Density-matrix bounds for bromophosphaethyne (BrCP) as P–C–Br bends, (4e, 4o)

The model geometry is linear, with these bond lengths in Å: C–P 1.55; C–Br 1.78. From there the angle P–C–Br is set to θ = 90°, 105°, 120°, 135°, 150°, 165° and 180°. At each point H is the Coulomb Hamiltonian of 4 electrons in the 4 natural orbitals of a ¹A′ CASSCF/def2-SVP solution, with 26 inner orbitals (20 a′, 6 a″) kept full. This finite model is defined by its integrals in double precision, and its lower bounds say nothing about the continuum.

Orbitals at 165° (Cs labels; main atomic weights):
1 (a″): π(C–P); P 3p 50%, C 2p 49%
2 (a′): in-plane π(C–P); P 3p 48%, C 2p 47%
3 (a′): in-plane π*(C–P); P 3p 50%, C 2p 44%
4 (a″): π*(C–P); P 3p 50%, C 2p 47%

E(θ) is H's lowest singlet eigenvalue, in millihartree (mEh) from −2950.492 hartree. The correlation energy will mean its depth below the restricted Hartree–Fock solution of H that is reached from Φ, the closed-shell determinant of these orbitals with most weight in that state. How do the lower bounds hold up along this path, and do MP2 or coupled cluster fall below them?

Energy bounds are rounded outwards (lower ones down, upper ones up), and MP2, CCSD and CCSD(T) energies towards E. The bounds' gaps, and the percentages that follow, come from the printed numbers.

⟨H⟩ is linear in the one- and two-electron density matrices (the moments), so its minimum under conditions that every state obeys is a lower bound, here certified in interval arithmetic. The minimizing moments are called the optimum. With annihilators a, occupations n = a†a and their total N, ⟨B†B⟩ ≥ 0 for any linear combination B of monomials aa (D), a†a† (Q) or a†a (G). For aaa (T1) or a†aa (T2), the three-electron terms cancel in ⟨B†B + BB†⟩ ≥ 0. The moments are spin-invariant, and obey the sum rules ⟨X(N − 4)⟩ = ⟨XS_z⟩ = 0 for X = 1 or a†a.

Full CI gives the trial state Ψ (¹A′), which is numerically exact, so the gaps below are the lower bounds' own slack.
θ | natural occupations | weight of Φ | correlation energy | E ≤
90° | 1.94 1.93 0.08 0.05 | 0.94 | 50.0 | 63.191
105° | 1.90 1.85 0.15 0.10 | 0.88 | 77.4 | 15.337
120° | 1.91 1.85 0.14 0.10 | 0.89 | 82.3 | −24.066
135° | 1.91 1.88 0.12 0.09 | 0.90 | 79.2 | −49.372
150° | 1.91 1.90 0.10 0.09 | 0.91 | 74.9 | −64.268
165° | 1.92 1.91 0.09 0.08 | 0.92 | 71.3 | −71.668
180° | 1.92 1.92 0.08 0.08 | 0.92 | 69.5 | −73.666

Lower bounds, with each gap as a share of the correlation energy:
θ | DQ | DQG | DQG+T1 | DQG+T1+T2
90° | −79.6 (286%) | 60.42 (5.5%) | 62.399 (1.6%) | 63.104 (0.17%)
105° | −196 (273%) | 10.42 (6.4%) | 13.682 (2.1%) | 14.726 (0.79%)
120° | −234 (255%) | −28.39 (5.3%) | −25.819 (2.1%) | −24.831 (0.93%)
135° | −252 (256%) | −53.01 (4.6%) | −51.161 (2.3%) | −50.204 (1.1%)
150° | −259.2 (260%) | −67.41 (4.2%) | −66.070 (2.4%) | −65.117 (1.1%)
165° | −261.6 (266%) | −74.52 (4.0%) | −73.501 (2.6%) | −72.512 (1.2%)
180° | −262.4 (272%) | −76.42 (4.0%) | −75.549 (2.7%) | −74.511 (1.2%)
mean seconds | 0.02 | 0.03 | 0.04 | 0.09

Next is the DQG optimum, uncertified. An eigenvalue is the least value of a condition's mean square over B with coefficients of norm 1 (– if above −10⁻⁵).
θ | DQG gap | largest difference from Ψ's occupations | T1 eigenvalue | T2 eigenvalue | gap closed by T1
90° | 2.771 | 0.013 | −0.012 | −0.017 | 71%
105° | 4.917 | 0.014 | −0.015 | −0.022 | 66%
120° | 4.324 | 0.014 | −0.012 | −0.018 | 59%
135° | 3.638 | 0.012 | −0.0083 | −0.013 | 51%
150° | 3.142 | 0.010 | −0.0047 | −0.0079 | 43%
165° | 2.852 | 0.0087 | −0.0026 | −0.0048 | 36%
180° | 2.754 | 0.0081 | −0.0022 | −0.0042 | 32%

At 90°, Ψ has the leading weights |2200⟩ 0.937, |2020⟩ 0.022, |1111⟩ 0.021 (digits are occupations of that point's natural orbitals, in order). The DQG optimum violates T1, for example on orbitals 1 [on C], 2 [π(C–P)], 3 [π*(C–P)] and 4 [mixed]. Take B₁ = a₄↑a₂↓a₂↑ and B₂ = a₃↓a₂↑a₁↑ (braces are anticommutators).
rounded mean of | Ψ | DQG
{B₁†, B₁} = n₂↑n₂↓n₄↑ + (1−n₂↑)(1−n₂↓)(1−n₄↑) = 1 − n₂↑ − n₂↓ − n₄↑ + n₂↑n₂↓ + n₂↑n₄↑ + n₂↓n₄↑ | 0.035 | 0.040
{B₂†, B₂} = n₁↑n₂↑n₃↓ + (1−n₁↑)(1−n₂↑)(1−n₃↓) | 0.005 | 0.000
{B₁†, B₂} = −[n₂↑ + (1−n₂↑)]a†₂↓a†₄↑a₃↓a₁↑ = −a†₂↓a†₄↑a₃↓a₁↑ | 0.012 | 0.016
In the last column B₂ has a mean square of about zero, which by Cauchy–Schwarz leaves no room for such a cross term. For B = B₁ − 2B₂, ⟨B†B + BB†⟩ = 0.040 + 4×0.000 − 4×0.016 = −0.024, against 0.007 in Ψ. Alone, this 2×2 block gives E ≥ 61.214, closing 29% of the gap.

At 105°, where the DQG gap is largest in mEh, Ψ has the leading weights |2200⟩ 0.882, |2020⟩ 0.049, |1111⟩ 0.035. The DQG optimum violates T1, for example on orbitals 2 [mixed], 3 [in-plane π*(C–P)] and 4 [π*(C–P)]. Take B₁ = a₄↓a₃↑a₂↑ and B₂ = a₄↑a₃↑a₂↓.
rounded mean of | Ψ | DQG
{B₁†, B₁} = n₂↑n₃↑n₄↓ + (1−n₂↑)(1−n₃↑)(1−n₄↓) = 1 − n₂↑ − n₃↑ − n₄↓ + n₂↑n₃↑ + n₂↑n₄↓ + n₃↑n₄↓ | 0.009 | 0.006
{B₂†, B₂} = n₂↓n₃↑n₄↑ + (1−n₂↓)(1−n₃↑)(1−n₄↑) | 0.004 | −0.002
{B₁†, B₂} = [n₃↑ + (1−n₃↑)]a†₂↑a†₄↓a₄↑a₂↓ = a†₂↑a†₄↓a₄↑a₂↓ | 0.005 | 0.009
The last column's −0.002 for B₂ is already impossible, and the cross term makes it worse. For B = B₁ − B₂, ⟨B†B + BB†⟩ = 0.006 − 0.002 − 2×0.009 = −0.014, against 0.003 in Ψ. Alone, this 2×2 block gives E ≥ 11.30, closing 18% of the gap.

At 165°, Ψ has the leading weights |2200⟩ 0.918, |1111⟩ 0.027, |2020⟩ 0.027. The DQG optimum violates T1, for example on orbitals 2 [in-plane π(C–P)], 3 [in-plane π*(C–P)] and 4 [π*(C–P)]. Take B₁ = a₄↑a₃↑a₂↓ and B₂ = a₄↓a₃↑a₂↑.
rounded mean of | Ψ | DQG
{B₁†, B₁} = n₂↓n₃↑n₄↑ + (1−n₂↓)(1−n₃↑)(1−n₄↑) = 1 − n₂↓ − n₃↑ − n₄↑ + n₂↓n₃↑ + n₂↓n₄↑ + n₃↑n₄↑ | 0.0058 | 0.0049
{B₂†, B₂} = n₂↑n₃↑n₄↓ + (1−n₂↑)(1−n₃↑)(1−n₄↓) | 0.0034 | 0.0041
{B₁†, B₂} = [n₃↑ + (1−n₃↑)]a†₂↓a†₄↑a₄↓a₂↑ = a†₂↓a†₄↑a₄↓a₂↑ | 0.0044 | 0.0062
In the last column the cross term's size exceeds the Cauchy–Schwarz limit √(0.0049×0.0041) = 0.0045. For B = B₁ − B₂, ⟨B†B + BB†⟩ = 0.0049 + 0.0041 − 2×0.0062 = −0.0034, against 0.0004 in Ψ. Alone, this 2×2 block gives E ≥ −74.46, closing 2.1% of the gap.

MP2, CCSD (iterated from the CISD amplitudes) and CCSD(T) are floating-point values for the same H, on the restricted Hartree–Fock solution that Φ relaxes to.
θ | HOMO–LUMO gap (hartree) | MP2 | CCSD | CCSD(T)
90° | 0.56 | 80.6 | 64.79 | 63.89
105° | 0.46 | 43.4 | 18.7 | 16.53
120° | 0.47 | −2.1 | −22.10 | −22.89
135° | 0.49 | −31.9 | −48.02 | −48.22
150° | 0.52 | −49.3 | −63.13 | −63.20
165° | 0.54 | −58.3 | −70.59 | −70.66
180° | 0.55 | −61.0 | −72.57 | −72.66
All the values shown lie above the upper bounds, and so above E.

One point's lower bound and another's upper bound enclose E(90°) − E(180°), which the trial energies put at 136.857.
conditions | at least | at most | width over that
DQG | 60.42 − (−73.666) = 134.086 | 63.191 − (−76.42) = 139.611 | 4.0%
DQG+T1 | 62.399 − (−73.666) = 136.065 | 63.191 − (−75.549) = 138.74 | 2.0%
DQG+T1+T2 | 63.104 − (−73.666) = 136.77 | 63.191 − (−74.511) = 137.702 | 0.68%
DQG+T1 proves that 180° is the lowest of these points in this orbital space, whereas DQG cannot rule out 165°.